An electron in a layer with an electric field and Robin walls: Temple and Lehmann bounds

In effective atomic units, H = −½ d²/dz² + 20z acts in the 1D continuum region 0 < z < 1, with ∂ψ/∂z = ½ψ at z = 0 and ∂ψ/∂z = −½ψ at z = 1. The electric force is 20, towards the left wall. Enclose E, the lowest level.

Bounds, including intermediate ones, are rounded outwards (lower ones down, upper ones up). Gaps and percentages come from the printed numbers.

If E < ρ ≤ E₂, the second level, then (H − E)(H − ρ) ≥ 0. That gives Temple's E ≥ ⟨H⟩ − variance/(ρ − ⟨H⟩) whenever ⟨H⟩ < ρ. Since 20z ≥ 0, and the second level without it is at least 5.885, E₂ ≥ 5.885. For a higher floor, a polynomial with one node whose local energy Hψ/ψ is proved to exceed 18.1 shows that E₂ does too. Rounding down, take ρ = 18.

Put z = x and write ψ = f(x). On 0 < x < 1,
  Hf = [−f″ + 40x f]/2.
The measure is dx, and f needs f′(0) = ½f(0) and f′(1) = −½f(1). The first three basis functions are
  f₁ = 2 + x − x²,  Hf₁ = 1 + 40x + 20x² − 20x³
  f₂ = 7x² − 5x³,  Hf₂ = −7 + 15x + 140x³ − 100x⁴
  f₃ = 9x³ − 7x⁴,  Hf₃ = −27x + 42x² + 180x⁴ − 140x⁵
i, j | ⟨fᵢ, fⱼ⟩ | ⟨fᵢ, Hfⱼ⟩ | ⟨Hfᵢ, Hfⱼ⟩
1, 1 | 47/10 | 295/6 | 13891/21
1, 2 | 47/20 | 2803/84 | 23651/42
2, 2 | 179/105 | 59/2 | 5041/9
1, 3 | 11/6 | 11747/420 | 62945/126
2, 3 | 81/56 | 4739/180 | 4739/9
3, 3 | 319/252 | 122/5 | 28634/55

Alone, f₁ has ⟨H⟩ = 1475/141 ≈ 10.461 and variance 31.31. Subtracting 31.31/7.539 ≈ 4.153 gives E ≥ 6.30.
The 2×2 secular equation ε² − 26.3599ε + 135.317 ≈ 0 has roots 6.9837 and 19.377 (rounded up), so E ≤ 6.9837. Lehmann's vector, which maximizes the Temple bound, is near
  f = 2f₁ − f₂ = 4 + 2x − 9x² + 5x³,
  Hf = 9 + 65x + 40x² − 180x³ + 100x⁴,
with ⟨H⟩ = 19465/2332 ≈ 8.347 and variance 16.20. Subtracting 16.20/9.653 ≈ 1.678 gives E ≥ 6.66.
The 3×3 secular equation ε³ − 57.40498ε² + 931.7433ε − 3972.443 ≈ 0 has roots 6.7200, 18.195 and 32.491 (rounded up), so E ≤ 6.7200. Lehmann's vector is near
  f = 4f₁ − 5f₂ + 2f₃ = 8 + 4x − 39x² + 43x³ − 14x⁴,
  Hf = 39 + 31x + 164x² − 780x³ + 860x⁴ − 280x⁵,
with ⟨H⟩ = 131011/18451 ≈ 7.100 and variance 4.420. Subtracting 4.420/10.9 ≈ 0.406 gives E ≥ 6.694.

More polynomials close the gap, which is given relative to Δ = E₂ − E ≈ 11.5:
functions | Ritz upper | Temple with Ritz's vector | Lehmann lower | gap/Δ | seconds
1 | 10.5 | 6.3 | 6.3 | 0.37 | 0.001
2 | 6.99 | 6.42 | 6.68 | 0.027 | 0.003
3 | 6.720 | 6.689 | 6.697 | 0.0020 | 0.003
4 | 6.7148 | 6.7076 | 6.7103 | 3.9e-4 | 0.004
6 | 6.714019 | 6.713970 | 6.713977 | 3.7e-6 | 0.007
8 | 6.71401642 | 6.71401607 | 6.71401615 | 2.3e-8 | 0.01

The lower bound that each floor gives, with three functions:
floor | ρ | Lehmann
potential's minimum | 5.885 | no bound
local energy | 18.1 | 6.7003
At ρ = 18, raising the lower bound from 6.697 to 6.71401615 closes 74% of the 3-function gap.

Local-energy bounds on the same level with ∂ψ/∂z = −σψ at z = 1:
σ | lower | upper
0 | 6.708 | 6.709
1 | 6.718 | 6.719
10 | 6.749 | 6.750
∞ (ψ = 0) | 6.768 | 6.769